Replacing the long-range repulsion in 6-aminofulvene by a short-range lower bound

The molecule is C₆H₇N, with the SMILES NC=C1C=CC=C1. Its seven heavy atoms, numbered in that order, have one π orbital each, and the seven bonds are 1–2–…–7 and 3–7. The Hamiltonian is H = −t Σ hᵢⱼ + Σ εᵢnᵢ + U Σ nᵢ↑nᵢ↓ + Σ Vᵢⱼ(nᵢ − zᵢ)(nⱼ − zⱼ), where hᵢⱼ = Σσ (c†ᵢσ cⱼσ + h.c.) hops along a bond. Here t = 2.4 eV and U = 11.26 eV. The site energy εᵢ is −10 eV on nitrogen 1, and 0 elsewhere. The core charge zᵢ is 2 on atom 1, and 1 elsewhere. The geometry is idealized as flat, with bonds of 1.4 Å, regular rings, radial bonds from the rings and 120° angles in the chains; 1–2–3–7 is trans. The last sum has each pair of atoms once. At r Å apart, Vᵢⱼ is Ohno's form U/√(1 + (Ur/14.4)²) rounded to 0.01 eV, which at the shortest distances gives 7.59 eV at 1.40 Å, 5.54 eV at 2.265 Å and 5.25 eV at 2.425 Å.

E₀ is the lowest energy of this finite Pariser–Parr–Pople model with eight π electrons. How much of the repulsion can a short-range model keep, while staying below it as an operator?

Bounds are rounded outwards (lower ones down, upper ones up), and the uniform repulsion W is rounded down. Errors come from the printed numbers.

Up to one-body terms the repulsion is ½Σᵢⱼ Vᵢⱼnᵢnⱼ, with Vᵢᵢ = U. Its rows are:
atom 1: 11.26, 7.59, 5.25, 4.51, 3.22, 2.98, 3.64
atom 2: 7.59, 11.26, 7.59, 5.14, 3.75, 3.75, 5.14
atom 3: 5.25, 7.59, 11.26, 7.59, 5.54, 5.54, 7.59
atom 4: 4.51, 5.14, 7.59, 11.26, 7.59, 5.54, 5.54
atom 5: 3.22, 3.75, 5.54, 7.59, 11.26, 7.59, 5.54
atom 6: 2.98, 3.75, 5.54, 5.54, 7.59, 11.26, 7.59
atom 7: 3.64, 5.14, 7.59, 5.54, 5.54, 7.59, 11.26

Put xᵢ = nᵢ − ρᵢ, with ρ = (1.69, 0.97, 1.08, 1.11, 1.03, 1.05, 1.07) rounded from the density of H's numerical ground state, so that Σxᵢ = 0; all eigenvalues below are on such neutral vectors. If V − W is positive semidefinite on them, dropping ½x·(V − W)x can only lower the energy. This is Onsager's argument, and it leaves the repulsion W and a one-body potential. The simpler model's ground state, tried in the full H, also gives an upper bound. A uniform on-site W can be as large as V's least eigenvalue, 2.006 eV, whose charge pattern is (0.21, −0.41, 0.69, −0.41, 0.17, 0.07, −0.31). With W = 2 eV, the dropped term's mean in H's numerical ground state is spread over V's eigenvectors as follows.

eigenvalue v | ⟨x²⟩ along it | ½(v − 2)⟨x²⟩
2.006 | 0.6843 | 0.002
2.396 | 0.7236 | 0.143
3.390 | 0.4986 | 0.347
6.076 | 0.3357 | 0.684
7.101 | 0.2201 | 0.561
12.818 | 0.1400 | 0.757

A small semidefinite program then chooses, for each of two ranges, a W that is positive semidefinite on neutral vectors and makes that mean nearly least, and V − W ⪰ 0 is checked exactly after rounding. The table has each entry where some W isn't 0.

atom or pair | V | W on-site | W up to one bond
1 | 11.26 | 3.25 | 7.97
2 | 11.26 | 2.50 | 5.15
3 | 11.26 | 0.95 | 3.59
4 | 11.26 | 2.31 | 4.80
5 | 11.26 | 2.56 | 5.26
6 | 11.26 | 1.73 | 5.32
7 | 11.26 | 3.32 | 4.75
1–2 | 7.59 | 0 | 3.23
2–3 | 7.59 | 0 | 0.86
3–4 | 7.59 | 0 | 1.10
3–7 | 7.59 | 0 | 1.07
4–5 | 7.59 | 0 | 1.79
5–6 | 7.59 | 0 | 1.70
6–7 | 7.59 | 0 | 1.81

Each interacting model's energy is certified by Cholesky factorization in every spin sector, in about 0.09 s. The best determinant found gives −22.043 eV, which is 0.870 eV above the last row's upper bound. Errors are measured from that bound, as shares of this correlation energy.

W | largest eigenvalue of V − W | dropped term's mean in H's state | Σ⟨nᵢ↑nᵢ↓⟩ in the simpler model | E₀ ≥ | E₀ ≤ | lower bound's error
none (Hartree) | 12.82 | 5.097 | 2.31 | −29.011 | −21.537 | 701%
uniform on-site | 10.82 | 2.494 | 2.16 | −25.794 | −22.406 | 331%
on-site | 10.23 | 2.105 | 2.14 | −25.329 | −22.518 | 278%
up to one bond | 4.15 | 0.550 | 2.08 | −23.498 | −22.875 | 67%
all of V | 0.00 | 0.000 | 2.05 | −22.914 | −22.913 | –

Cutting V off in the fluctuations x, while keeping the one-body potential, isn't safe. Taking U alone or U and the bonds' Vᵢⱼ as W leaves least eigenvalues of −9.25 and −9.69 eV in V − W, and gives energies of about −16.428 and −24.357 eV, the first of which is above E₀.